A spin-1 Coulomb problem with Rashba coupling, in a Zeeman field

In effective atomic units, H = ½p² + 0.25(S_xp_y − S_yp_x) − 0.1S_z − 1/r, with spin-1 matrices S. Enclose E, the lowest level with J_z = L_z + S_z = 2, in the 2D continuum.

Bounds, including intermediate ones, are rounded outwards (lower ones down, upper ones up), and each ε up to which W ≥ 0 is proved is rounded down. Gaps and percentages come from the printed numbers.

Without the attraction, H₀ has the lowest band ½p² − √((0.25p_y)² + (0.25p_x)² + 0.1²). At its minimum the spin lies along the field, and the energy is E₀ = −0.1.

Absorbing the coupling into a matrix gauge field costs at most (0.0625 + 0.0625)/2, so the diamagnetic inequality gives E ≥ −2 − 0.0625 − 0.1 = −2.1625. Giving 0.37p² to the attraction puts its lowest level in this sector, n = 3/2, at −(2/9)/0.74. Then the band of H₀ − 0.37p² starts at −0.25²/0.52 − 0.26·0.1²/0.125 ≥ −0.1410. Together, E ≥ −0.4414. From above, the trial function r e^(−λr) with n, m, spin = 3/2, 1, +1 has ⟨H⟩ = 0.5λ² − (2/3)λ − 0.1, and λ = 0.67 gives E ≤ −0.3222.

To prove E ≥ ε, show that H − ε has no negative eigenvalue. For a share t of the kinetic energy, write H − ε = [t(p² + λ²)/2 − 1/r] + W. The bracket is diagonal in the Sturmians, which are Coulomb functions with the common exponent λ and ⟨1/r⟩ = 1. Its entries are tλn − 1, with n = radial nodes + |m| + ½, so only the first few are negative. If W ≥ 0, then W ≥ WP(PWP)⁻¹PW for any projector P (Aronszajn), and with P on a few Sturmians that leaves a finite matrix. For one function φ, with w = ⟨s, Wφ⟩ on each Sturmian s, the determinant changes sign, so that one negative eigenvalue is lifted, if ⟨φ, Wφ⟩ + Σw²/(tλn − 1) < 0. Sturmians left out of a table have w = 0.

Take t = 0.73, λ = 0.8 and ε = −0.3726. Then the band of H₀ − 0.365p² starts at −0.25²/0.54 − 0.27·0.1²/0.125 ≥ −0.13735. That is at least ε + tλ²/2 = −0.139, so W ≥ 0. For the single Sturmian φ with n, m, spin = 3/2, 1, +1,
  Wφ = [0.324/r + 0.0526 + 0.25(S_xp_y − S_yp_x) − 0.1S_z]φ.
The table has each operator's element between s and φ at λ = 1. By scaling, w is their sum with the weights 0.0526/0.8 = 0.06575, 0.25 and −0.1/0.8 = −0.125, plus 0.324 for s = φ.
s (n, m, spin) | overlap | S_xp_y − S_yp_x | S_z | w | tλn − 1 | w²/(tλn − 1)
3/2, 1, +1 | 3/2 | 0 | 3/2 | 0.23513 | −0.124 | −0.44586
5/2, 1, +1 | −√3/2 | 0 | −√3/2 | 0.051312 | 0.46 | 0.0057237
5/2, 2, 0 | 0 | √6/2 | 0 | 0.30619 | 0.46 | 0.20381
The last column and ⟨φ, Wφ⟩ = 0.23513 add up to −0.0012 < 0. That lifts the bracket's only negative entry, so E ≥ −0.3726.

A mixture φ = Σ c·s does better, at t = 0.71, λ = 0.8 and ε = −0.365. Then the band of H₀ − 0.355p² starts at −0.25²/0.58 − 0.29·0.1²/0.125 ≥ −0.13096. That covers ε + tλ²/2 = −0.1378. With ⟨X⟩ for ⟨s, Xφ⟩ at λ = 0.8,
  w = ⟨s, Wφ⟩ = 0.232·n·c + 0.045⟨1⟩ + 0.25⟨S_xp_y − S_yp_x⟩ − 0.1⟨S_z⟩.
s (n, m, spin) | c | ⟨1⟩ | ⟨S_xp_y − S_yp_x⟩ | ⟨S_z⟩ | w | tλn − 1 | w²/(tλn − 1)
3/2, 1, +1 | 20 | 39.67 | −7.348 | 39.67 | 2.941 | −0.148 | −58.44
5/2, 1, +1 | −2 | −27.90 | 0 | −27.90 | 0.3745 | 0.42 | 0.33
5/2, 2, 0 | −6 | −18.75 | 26.43 | 0 | 2.284 | 0.42 | 12.42
7/2, 1, +1 | 0 | 3.536 | 3.000 | 3.536 | 0.5555 | 0.988 | 0.31
7/2, 2, 0 | 0 | 8.385 | −3.162 | 0 | −0.4132 | 0.988 | 0.17
7/2, 3, −1 | 1 | 4.375 | −11.62 | −4.375 | −1.459 | 0.988 | 2.155
9/2, 2, 0 | 0 | 0 | −0.5000 | 0 | −0.1250 | 1.556 | 0.010
9/2, 3, −1 | 0 | −1.654 | 0 | 1.654 | −0.2398 | 1.556 | 0.037
Here Σ cw = 42.91 and the last column sums to −43.01. Their total is negative, so E ≥ −0.365.

Now P takes all Sturmians with n ≤ N. The upper bound is Rayleigh–Ritz's in the same shells, with its own λ, and both are checked in interval arithmetic.
N | functions | λ | t | lower | upper | gap/binding | seconds, given λ
3/2 | 1 | 0.85 | 0.684 | −0.3720 | −0.322 | 0.19 | 0.01
5/2 | 3 | 0.85 | 0.673 | −0.36504 | −0.3604 | 0.018 | 0.01
7/2 | 6 | 0.85 | 0.67 | −0.3641313 | −0.364080 | 1.9e-4 | 0.009
11/2 | 12 | 0.85 | 0.67 | −0.364123019 | −0.364122980 | 1.5e-7 | 0.009
The binding energy obeys 0.264122980 ≤ E₀ − E ≤ 0.264123019, and relative gaps use its lower end. The earlier lower bounds fall short of the best upper one by 681% (diamagnetic inequality), 29% (shared kinetic energy), 3.2% (one-function projection) and 0.33% (mixture).

Perturbation theory from −2/9 adds −0.1 at first order, and −0.0625 (|m| = 2) at second order. Its total, −0.3847, is below the best lower bound by 7.8% of the binding energy.

At N = 7/2 and λ = 0.85, a small t leaves more Sturmians with tλn < 1, and a large t makes W ≥ 0 fail sooner:
t | 1/(tλ) | W ≥ 0 is proved up to ε = | lower
0.07 | 16.8 | −0.1253 | none found
0.2 | 5.88 | −0.1723 | none found
0.4 | 2.94 | −0.2446 | −0.36427
0.67 | 1.76 | −0.3632 | −0.3641313
0.83 | 1.42 | −0.4973 | −0.498

The best Ritz function's moments (uncertified), with the first trial's in brackets, are ⟨1/r⟩ ≈ 0.469 (0.447), ⟨r⟩ ≈ 2.80 (2.99), ⟨S_xp_y − S_yp_x⟩ ≈ −0.343 (0) and ⟨S_z⟩ ≈ 0.868 (1.00). The weights of abs(m) = 1, 2 and 3 are 0.87432, 0.11925 and 0.00643.

Other levels, bounded the same way:
sector | level | lower | upper | level − E ≥ | ≤
J_z = 1 | 1 | −2.13030 | −2.13029 | −1.76618 | −1.76616
J_z = 0 | 1 | −2.06189 | −2.06188 | −1.69777 | −1.69775
J_z = −1 | 1 | −1.93267 | −1.93266 | −1.56855 | −1.56853

Varying a factor on the coupling:
factor | E₀ | binding at least | at most
0.3 | −0.1 | 0.22588 | 0.22589
0.7 | −0.1 | 0.24246 | 0.24247
1 | −0.1 | 0.26412 | 0.26413
1.4 | −0.1021 | 0.30376 | 0.30378